A ladder of bounds on the lowest ¹Σ⁺, ³Σ⁺ and ³Π levels of BeLiH⁶⁺ (line with spacings R and 2R, R = 1 bohr)

Two electrons move in the continuum around fixed nuclei: H, Li and Be lie on a line in that order, with spacings R and 2R, where R = 1. In atomic units Ĥ = h₁ + h₂ + 1/r₁₂, with h = −∇²/2 − 1/r_H − 3/r_Li − 4/r_Be. Energies omit the nuclear repulsion, 3/1 + 12/2 + 4/3 ≈ 10.333. The point group is C∞v, of whose rotations about the z axis only multiples of 45° are used to sort the states. In each of the sectors ¹Σ⁺ (totally symmetric), ³Σ⁺ and ³Π (transforming like x), the levels are E₀ ≤ E₁ ≤ …, with each multiplet counted once. Enclose E₀.

Bounds are rounded outwards (lower ones and ρ down, upper ones up). Percentage gaps come from the printed numbers.

The simplest bound unites the centres. With the hydrogen-like g_A = −∇²/2 − 8/r_A, h = (1/8)g_H + (3/8)g_Li + (1/2)g_Be, so dropping the repulsion and filling each g's shells gives at least −64 for singlets (1s²) and −40 for triplets (1s 2s). The states of h below −2.07 are counted by the eigenvalues above 1 of its Birman–Schwinger kernel. Expanding that in 1518 Sturmians, with a bound on the rest, shows that eigenvalue number 18 is at most 0.965, so there are only 17: 7×σ + 4×π + δ. Gaussian orbitals |i⟩ approximate those, and 4×σ + 2×π more allow for correlation. Bounds on their residuals prove h ≥ Σ eᵢ|i⟩⟨i| − 2.07(1 − P), where P projects on all 25. These are the main ones used below, with their radius about the centre of charge, their mean inverse distance from each kind of centre (which shows where they sit) and their e:

orbital | √⟨r²⟩ | ⟨1/r_H⟩ | ⟨1/r_Li⟩ | ⟨1/r_Be⟩ | e
1σ | 1.19 | 0.34 | 0.50 | 3.99 | −9.843
2σ | 1.04 | 1.00 | 3.00 | 0.51 | −7.508
3σ | 1.19 | 0.70 | 0.93 | 0.96 | −4.392
1π | 1.46 | 0.44 | 0.67 | 0.86 | −3.903
4σ | 2.0 | 1.22 | 1.06 | 0.48 | −3.578
5σ | 2.1 | 0.35 | 0.42 | 1.04 | −3.367
2π | 1.7 | 0.60 | 0.80 | 0.69 | −3.286
3π | 2.4 | 0.53 | 0.54 | 0.50 | −2.214
4π | 2.6 | 0.37 | 0.46 | 0.49 | −2.146

¹Σ⁺ has 11·12/2 (σ⊗σ) + 6·7/2 (π⊗π) + 1·2/2 (δ⊗δ) = 88 configurations. ³Σ⁺ has 11·10/2 (σ⊗σ) + 6·5/2 (π⊗π) = 70 configurations. ³Π has 11·6 (σ⊗π) + 6·1 (π⊗δ) = 72 configurations. Without repulsion a configuration has its bare energy, the sum of its e. A state with an electron outside P is only known to lie above −9.843 − 2.07 = −11.913, a ceiling on every bound from these orbitals. Bazley's projection restores part of the repulsion: by Cauchy–Schwarz, 1/r₁₂ is at least the operator that is (Q r₁₂ Q)⁻¹ on a set Q of configurations and 0 elsewhere, so that replacement lowers every level.

Alone in Q, a configuration is lifted by 1/⟨r₁₂⟩, which is less than its true ⟨1/r₁₂⟩, while the others stay at their bare energies. The lowest few are:

sector | configuration | bare | ⟨r₁₂⟩ | bare + 1/⟨r₁₂⟩ | ⟨1/r₁₂⟩
¹Σ⁺ | (1σ)² | −9.843 − 9.843 = −19.686 | 0.5492 | −17.87 | 2.49
¹Σ⁺ | 1σ 2σ | −9.843 − 7.508 = −17.351 | 2.059 | −16.87 | 0.514
¹Σ⁺ | (2σ)² | −7.508 − 7.508 = −15.016 | 0.7281 | −13.64 | 1.88
¹Σ⁺ | 1σ 3σ | −9.843 − 4.392 = −14.235 | 1.512 | −13.57 | 0.954
³Σ⁺ | 1σ 2σ | −9.843 − 7.508 = −17.351 | 2.062 | −16.87 | 0.508
³Σ⁺ | 1σ 3σ | −9.843 − 4.392 = −14.235 | 1.562 | −13.59 | 0.803
³Σ⁺ | 1σ 4σ | −9.843 − 3.578 = −13.421 | 2.699 | −13.05 | 0.437
³Σ⁺ | 1σ 5σ | −9.843 − 3.367 = −13.210 | 1.450 | −12.52 | 0.854
³Π | 1σ 1π | −9.843 − 3.903 = −13.746 | 1.541 | −13.10 | 0.798
³Π | 1σ 2π | −9.843 − 3.286 = −13.129 | 2.013 | −12.63 | 0.642
³Π | 1σ 3π | −9.843 − 2.214 = −12.057 | 2.559 | −11.67 | 0.499
³Π | 1σ 4π | −9.843 − 2.146 = −11.989 | 2.630 | −11.61 | 0.469

With Q made of all configurations of the lowest orbitals (18 s in all), each sector's first two levels are bounded as follows:

orbitals | size of Q in ¹Σ⁺ | E₀ ≥ | E₁ ≥ | size of Q in ³Σ⁺ | E₀ ≥ | E₁ ≥ | size of Q in ³Π | E₀ ≥ | E₁ ≥
1 | 1 | −17.866 | −17.351 | 0 | −17.351 | −14.235 | 0 | −13.746 | −13.129
2 | 3 | −17.864 | −16.863 | 1 | −16.867 | −14.235 | 0 | −13.746 | −13.129
3 | 6 | −17.842 | −16.851 | 3 | −16.857 | −13.582 | 0 | −13.746 | −13.129
5 | 7 | −17.840 | −16.851 | 3 | −16.857 | −13.582 | 3 | −13.129 | −13.097
7 | 16 | −17.806 | −16.848 | 10 | −16.854 | −13.566 | 5 | −13.129 | −13.094
12 | 25 | −17.789 | −16.848 | 16 | −16.854 | −13.546 | 14 | −13.095 | −12.535
17 | 39 | −17.786 | −16.846 | 27 | −16.853 | −13.544 | 32 | −13.084 | −12.516
21 | 61 | −17.731 | −16.843 | 46 | −16.849 | −13.536 | 50 | −13.080 | −12.498
25 | 88 | −17.582 | −16.839 | 70 | −16.848 | −13.520 | 72 | −13.070 | −12.476

For a normalized ψ of K symmetrized correlated Gaussians, λ = ⟨Ĥ⟩ is an upper bound and r = (Ĥ − λ)ψ is the residual. If λ < ρ ≤ E₁, then (Ĥ − E₀)(Ĥ − ρ) ≥ 0, which gives Temple's E₀ ≥ λ − ‖r‖²/(ρ − λ). Even with half its kinetic energy, h is certified to stay above −21. So with T the electrons' kinetic energy and any s > 0, Ĥ + c ≥ (T + s)/2 for c = 42 + s/2. Dividing the product by Ĥ + c discounts the residual's short wavelengths, and gives the weighted bound E₀ ≥ λ − μ(ρ + c)/(ρ − λ) for a certified μ ≥ 2⟨r|(T + s)⁻¹|r⟩. Both norms are rounded up far enough to cover the rounding of λ.

¹Σ⁺ has ρ = −16.839, s = 10 and c = 47:

K | λ | ‖r‖² | μ | Temple's bound | weighted bound | seconds
4 | −17.251 | 83.3 | 0.203 | −219.5 | −32.112 | 0.2
8 | −17.333 | 39.9 | 0.0272 | −98.2 | −18.994 | 0.5
16 | −17.348 | 25.7 | 0.0126 | −67.9 | −18.095 | 1
32 | −17.353 | 10.9 | 0.00185 | −38.6 | −17.462 | 2.0
64 | −17.35445 | 4.15 | 0.000148 | −25.41 | −17.36312 | 5.3
128 | −17.354511 | 1.50 | 1.13×10⁻⁵ | −20.27 | −17.355173 | 15
256 | −17.3545153 | 1.02 | 1.71×10⁻⁶ | −19.34 | −17.3546154 | 50

In the last row ρ − λ = 0.5155153, so the weighted bound subtracts 1.71×10⁻⁶·30.161/0.5155153 ≤ 0.0001001.

³Σ⁺ has ρ = −13.52, s = 10 and c = 47:

K | λ | ‖r‖² | μ | Temple's bound | weighted bound | seconds
4 | −16.604 | 75.4 | 0.411 | −41.1 | −21.066 | 0.2
8 | −16.787 | 46.5 | 0.0870 | −31.1 | −17.679 | 0.4
16 | −16.828 | 28.4 | 0.0198 | −25.42 | −17.029 | 1
32 | −16.8365 | 11.2 | 0.00201 | −20.22 | −16.8568 | 2.1
64 | −16.83736 | 4.27 | 0.000182 | −18.13 | −16.83920 | 5.4
128 | −16.837431 | 1.38 | 1.62×10⁻⁵ | −17.254 | −16.837595 | 15
256 | −16.8374364 | 0.890 | 2.11×10⁻⁶ | −17.106 | −16.8374577 | 51

In the last row ρ − λ = 3.3174364, so the weighted bound subtracts 2.11×10⁻⁶·33.48/3.3174364 ≤ 0.0000213.

³Π has ρ = −12.476, s = 10 and c = 47 (its Gaussians also reach ³Φ, which Bazley's bound puts above −11.913):

K | λ | ‖r‖² | μ | Temple's bound | weighted bound | seconds
4 | −12.894 | 52.3 | 0.177 | −138.1 | −27.514 | 0.4
8 | −13.006 | 33.1 | 0.0695 | −75.5 | −17.534 | 0.7
16 | −13.046 | 19.7 | 0.0184 | −47.7 | −14.161 | 1.7
32 | −13.054 | 8.66 | 0.00281 | −28.1 | −13.222 | 3.7
64 | −13.0558 | 4.06 | 0.000414 | −20.06 | −13.0805 | 8.6
128 | −13.05605 | 1.78 | 8.66×10⁻⁵ | −16.13 | −13.06121 | 24
256 | −13.05607 | 1.52 | 2.59×10⁻⁵ | −15.68 | −13.05762 | 78

In the last row ρ − λ = 0.58007, so the weighted bound subtracts 2.59×10⁻⁵·34.524/0.58007 ≤ 0.00155.

Here are the lower bounds together. In brackets is each one's gap to the best upper bound, relative to the ionization energy (the ion's ground energy, from a separate trial function, less this level's upper bound: −9.841 + 17.354 = 7.513 for ¹Σ⁺, −9.841 + 16.837 = 6.996 for ³Σ⁺, −9.841 + 13.056 = 3.215 for ³Π).

method | ¹Σ⁺ | ³Σ⁺ | ³Π
united centres | −64 (621%) | −40 (331%) | −40 (838%)
bare | −19.686 (31%) | −17.351 (7.3%) | −13.746 (21%)
Bazley, one configuration | −17.866 (6.8%) | −16.867 (0.42%) | −13.129 (2.3%)
Bazley, 25 orbitals | −17.582 (3.0%) | −16.848 (0.15%) | −13.070 (0.43%)
Temple | −19.34 (26%) | −17.106 (3.8%) | −15.68 (82%)
weighted | −17.3546154 (0.0013%) | −16.8374577 (0.00030%) | −13.05762 (0.048%)
E₀ ∈ | [−17.3546154, −17.3545153] | [−16.8374577, −16.8374364] | [−13.05762, −13.05607]

³Σ⁺ − ¹Σ⁺ is in [0.5170576, 0.5171790], and the first row whose bound on ³Σ⁺ proves that order is "bare". ³Π − ¹Σ⁺ is in [4.2968953, 4.2985454], and the first row whose bound on ³Π proves that order is "bare". Adding at least 10.333 for the centres puts ¹Σ⁺ above −7.022, at least 6.575 above separated ground-state Be²⁺ + Li³⁺ + H⁺ (at most −(4 − 5/16)² ≤ −13.597, by a screened 1s² trial function). Adding at least 10.333 for the centres puts ³Σ⁺ above −6.505, at least 5.995 above separated ground-state Be³⁺ + Li²⁺ + H⁺ (−8 − 9/2 = −12.5). The lowest triplet is ³Σ⁺, as the same methods give ³Π ≥ −13.05762 and at least −11.913 in every other sector. The last trial functions have these means, which are not bounds (Σ runs over the electrons, and equivalent centres are averaged):

state | kinetic energy | r₁₂ | 1/r₁₂ | Σ1/r_H | Σ1/r_Li | Σ1/r_Be
¹Σ⁺ | 13.475 | 0.657 | 2.135 | 0.687 | 1.068 | 7.268
³Σ⁺ | 12.532 | 2.08 | 0.502 | 1.353 | 3.509 | 4.498
³Π | 9.605 | 1.99 | 0.591 | 0.909 | 1.323 | 4.593